Bounds on the lowest ²A₁ and ⁴B₂ levels of LiH₄⁴⁺ (regular pentagon, R = 1.5 bohr)

Three electrons move in the continuum around fixed nuclei: Li, H(1), H(2), H(3) and H(4) go round a regular pentagon of side R, where R = 1.5. In atomic units Ĥ = h₁ + h₂ + h₃ + 1/r₁₂ + 1/r₁₃ + 1/r₂₃, with h = −∇²/2 − 3/r_Li − 1/r_H(1) − 1/r_H(2) − 1/r_H(3) − 1/r_H(4). Energies omit the nuclear repulsion, 3·1/1.5 + 2·3/1.5 + 3·1/2.427 + 2·3/2.427 ≈ 9.708. The point group is C2v, with Li at (0, 0, 0.91), H(1) at (0, 1.21, 0.03) and H(2) at (0, 0.75, −1.40) and the others placed by symmetry. In each of the sectors ²A₁ (totally symmetric) and ⁴B₂ (transforming like y), the levels are E₀ ≤ E₁ ≤ …, with each multiplet counted once. Enclose E₀.

Bounds are rounded outwards (lower ones and ρ down, upper ones up). Percentage gaps come from the printed numbers.

The simplest bound unites the centres. With the hydrogen-like g_A = −∇²/2 − 7/r_A, h = (3/7)g_Li + (1/7)g_H(1) + (1/7)g_H(2) + (1/7)g_H(3) + (1/7)g_H(4), so dropping the repulsion and filling each g's shells gives at least −55.125 for doublets (1s² 2s) and −36.75 for quartets (1s 2s 2p). The states of h below −1.13 are counted by the eigenvalues above 1 of its Birman–Schwinger kernel. Expanding that in 1925 Sturmians, with a bound on the rest, shows that eigenvalue number 29 is at most 0.985, so there are only 28: 12×a₁ + 7×b₂ + 6×b₁ + 3×a₂. Gaussian orbitals |i⟩ approximate those, and 2×b₂ + 2×b₁ + 4×a₁ + a₂ more allow for correlation. Bounds on their residuals prove h ≥ Σ eᵢ|i⟩⟨i| − 1.13(1 − P), where P projects on all 37. These are the main ones used below, with their radius about the centre of charge, their mean inverse distance from each kind of centre (which shows where they sit) and their e:

orbital | √⟨r²⟩ | ⟨1/r_Li⟩ | ⟨1/r_H(1)⟩ | ⟨1/r_H(2)⟩ | e
1a₁ | 1.04 | 2.97 | 0.68 | 0.42 | −6.687
2a₁ | 1.33 | 0.78 | 0.79 | 0.79 | −3.998
1b₂ | 1.47 | 0.75 | 0.95 | 0.55 | −3.647
1b₁ | 1.56 | 0.83 | 0.60 | 0.45 | −3.059
3a₁ | 1.8 | 0.66 | 0.68 | 0.85 | −2.964
4a₁ | 2.0 | 0.84 | 0.54 | 0.39 | −2.701
2b₂ | 1.9 | 0.61 | 0.58 | 0.76 | −2.633
5a₁ | 2.1 | 0.63 | 0.61 | 0.46 | −2.242
1a₂ | 2.2 | 0.51 | 0.54 | 0.43 | −2.098

Without repulsion a configuration has its bare energy, the sum of its e. Bazley's projection restores part of the repulsion: by Cauchy–Schwarz, 1/r₁₂ is at least the operator that is (Q r₁₂ Q)⁻¹ on a set Q of orbital pairs and 0 elsewhere. One use of it is to split Ĥ into pairs, as half the sum of hᵢ + hⱼ + 2/rᵢⱼ. Each term is then above −9.550 (³A₁) as a triplet and −10.466 (¹A₁) as a singlet. That gives (3/4)(−9.550 − 10.466) ≥ −15.012 for doublets, which have on average 3/2 pairs of each kind, and (3/2)(−9.550) ≥ −14.325 for quartets, whose three pairs are all triplets. With the three projected repulsions kept together, a state with an electron outside P is only known to lie above the other two electrons' bound plus that electron's −1.13. That is a ceiling on the bounds, at −11.822 − 1.13 = −12.952 for doublets and −10.091 − 1.13 = −11.221 for quartets. With all pairs in Q, the sectors with the lowest bounds are:

sector | lowest configuration | bare | configurations | E₀ ≥
²A₁ | (1a₁)² 2a₁ | −6.687 − 6.687 − 3.998 = −17.372 | 4512 | −14.650
²B₂ | (1a₁)² 1b₂ | −6.687 − 6.687 − 3.647 = −17.021 | 4288 | −14.217
²B₁ | (1a₁)² 1b₁ | −6.687 − 6.687 − 3.059 = −16.433 | 4144 | −13.604
²A₂ | (1a₁)² 1a₂ | −6.687 − 6.687 − 2.098 = −15.472 | 3928 | −13.028
⁴B₂ | 1a₁ 2a₁ 1b₂ | −6.687 − 3.998 − 3.647 = −14.332 | 1982 | −12.609
⁴A₁ | 1a₁ 2a₁ 3a₁ | −6.687 − 3.998 − 2.964 = −13.649 | 1968 | −12.040
⁴B₁ | 1a₁ 2a₁ 1b₁ | −6.687 − 3.998 − 3.059 = −13.744 | 1928 | −11.988
⁴A₂ | 1a₁ 1b₂ 1b₁ | −6.687 − 3.647 − 3.059 = −13.393 | 1892 | −11.574

The next bare energies in ²A₁ are (1a₁)² 3a₁ at −16.338, (1a₁)² 4a₁ at −16.075 and (1a₁)² 5a₁ at −15.616. The next bare energies in ⁴B₂ are 1a₁ 2a₁ 2b₂ at −13.318, 1a₁ 1b₂ 3a₁ at −13.298 and 1a₁ 1b₂ 4a₁ at −13.035. With Q limited to pairs of the lowest orbitals (52 s in all), the ceiling and the first two levels' bounds are:

orbitals | ²A₁ ceiling | E₀ ≥ | E₁ ≥ | ⁴B₂ ceiling | E₀ ≥ | E₁ ≥
2 | −13.127 | −14.962 | −14.867 | −11.465 | −13.783 | −13.300
3 | −13.125 | −14.960 | −14.864 | −11.265 | −12.769 | −12.710
4 | −13.123 | −14.958 | −14.861 | −11.265 | −12.769 | −12.710
6 | −13.093 | −14.826 | −14.206 | −11.244 | −12.748 | −12.687
9 | −13.080 | −14.806 | −13.944 | −11.239 | −12.662 | −12.003
13 | −13.076 | −14.796 | −13.876 | −11.237 | −12.645 | −11.767
28 | −13.060 | −14.774 | −13.842 | −11.232 | −12.632 | −11.748
32 | −13.036 | −14.739 | −13.796 | −11.226 | −12.623 | −11.734
37 | −12.952 | −14.650 | −13.702 | −11.221 | −12.609 | −11.717

For a normalized ψ of K symmetrized correlated Gaussians, λ = ⟨Ĥ⟩ is an upper bound and r = (Ĥ − λ)ψ is the residual. If λ < ρ ≤ E₁, then (Ĥ − E₀)(Ĥ − ρ) ≥ 0, which gives Temple's E₀ ≥ λ − ‖r‖²/(ρ − λ). Even with half its kinetic energy, h is certified to stay above −12.9. So with T the electrons' kinetic energy and any s > 0, Ĥ + c ≥ (T + s)/2 for c = 38.7 + s/2. Dividing the product by Ĥ + c discounts the residual's short wavelengths, and gives the weighted bound E₀ ≥ λ − μ(ρ + c)/(ρ − λ) for a certified μ ≥ 2⟨r|(T + s)⁻¹|r⟩. Both norms are rounded up far enough to cover the rounding of λ.

²A₁ has ρ = −13.702, s = 10 and c = 43.7:

K | λ | ‖r‖² | μ | Temple's bound | weighted bound | seconds
2 | −14.189 | 36.9 | 0.413 | −90.0 | −39.629 | 0.3
4 | −14.339 | 26.1 | 0.179 | −55.4 | −22.769 | 0.6
8 | −14.417 | 14.5 | 0.0773 | −34.7 | −17.661 | 1.3
16 | −14.452 | 13.9 | 0.0388 | −33.0 | −16.004 | 3.2
32 | −14.468 | 8.07 | 0.0122 | −25.1 | −14.946 | 8.7
64 | −14.473 | 4.89 | 0.00420 | −20.82 | −14.637 | 31
128 | −14.4755 | 2.32 | 0.00105 | −17.48 | −14.5163 | 140

In the last row ρ − λ = 0.7735, so the weighted bound subtracts 0.00105·29.998/0.7735 ≤ 0.0408.

⁴B₂ has ρ = −11.717, s = 10 and c = 43.7:

K | λ | ‖r‖² | μ | Temple's bound | weighted bound | seconds
2 | −12.251 | 25.4 | 0.381 | −59.9 | −35.071 | 0.3
4 | −12.405 | 18.2 | 0.151 | −38.9 | −19.425 | 0.6
8 | −12.493 | 13.5 | 0.0877 | −29.9 | −16.108 | 1.5
16 | −12.536 | 9.13 | 0.0453 | −23.7 | −14.306 | 3.7
32 | −12.559 | 6.01 | 0.0181 | −19.70 | −13.247 | 11
64 | −12.567 | 3.89 | 0.00569 | −17.15 | −12.782 | 37
128 | −12.5704 | 2.16 | 0.00177 | −15.11 | −12.6368 | 130

In the last row ρ − λ = 0.8534, so the weighted bound subtracts 0.00177·31.983/0.8534 ≤ 0.0664.

Here are the lower bounds together. In brackets is each one's gap to the best upper bound, relative to the ionization energy (the ion's ground energy, from a separate trial function, less this level's upper bound: −11.669 + 14.475 = 2.806 for ²A₁) and the mean electron repulsion (1.639 for ⁴B₂).

method | ²A₁ | ⁴B₂
united centres | −55.125 (1449%) | −36.75 (1475%)
bare | −17.372 (103%) | −14.332 (107%)
pairs | −15.012 (19%) | −14.325 (107%)
Bazley, 37 orbitals | −14.650 (6.2%) | −12.609 (2.4%)
Temple | −17.48 (107%) | −15.11 (155%)
weighted | −14.5163 (1.5%) | −12.6368 (4.1%)
E₀ ∈ | [−14.5163, −14.4755] | [−12.609, −12.5704]

⁴B₂ − ²A₁ is in [1.8665, 1.9459], and the first row whose bound on ⁴B₂ proves that order is "bare". Adding at least 9.708 for the centres puts ²A₁ above −4.809, at least 2.913 above separated ground-state Li⁺ + H + H⁺ + H⁺ + H⁺ (at most −(3 − 5/16)² − 1/2 ≤ −7.722, by a screened 1s² trial function). Adding at least 9.708 for the centres puts ⁴B₂ above −2.901, at least 2.599 above separated ground-state Li²⁺ + H + H + H⁺ + H⁺ (−9/2 − 1/2 − 1/2 = −5.5). The lowest doublet is ²A₁, as the same methods give ²B₂ ≥ −14.217, ²B₁ ≥ −13.604 and ²A₂ ≥ −13.028. The lowest quartet is ⁴B₂, as the same methods give ⁴A₁ ≥ −12.040, ⁴B₁ ≥ −11.988 and ⁴A₂ ≥ −11.574. The last trial functions have these means, which are not bounds (Σ runs over the electrons or their pairs, and equivalent centres are averaged):

state | kinetic energy | r₁₂ | Σ1/rᵢⱼ | Σ1/r_Li | Σ1/r_H(1) | Σ1/r_H(2)
²A₁ | 8.274 | 1.75 | 2.598 | 5.894 | 2.039 | 1.794
⁴B₂ | 6.920 | 2.10 | 1.639 | 4.254 | 2.323 | 1.861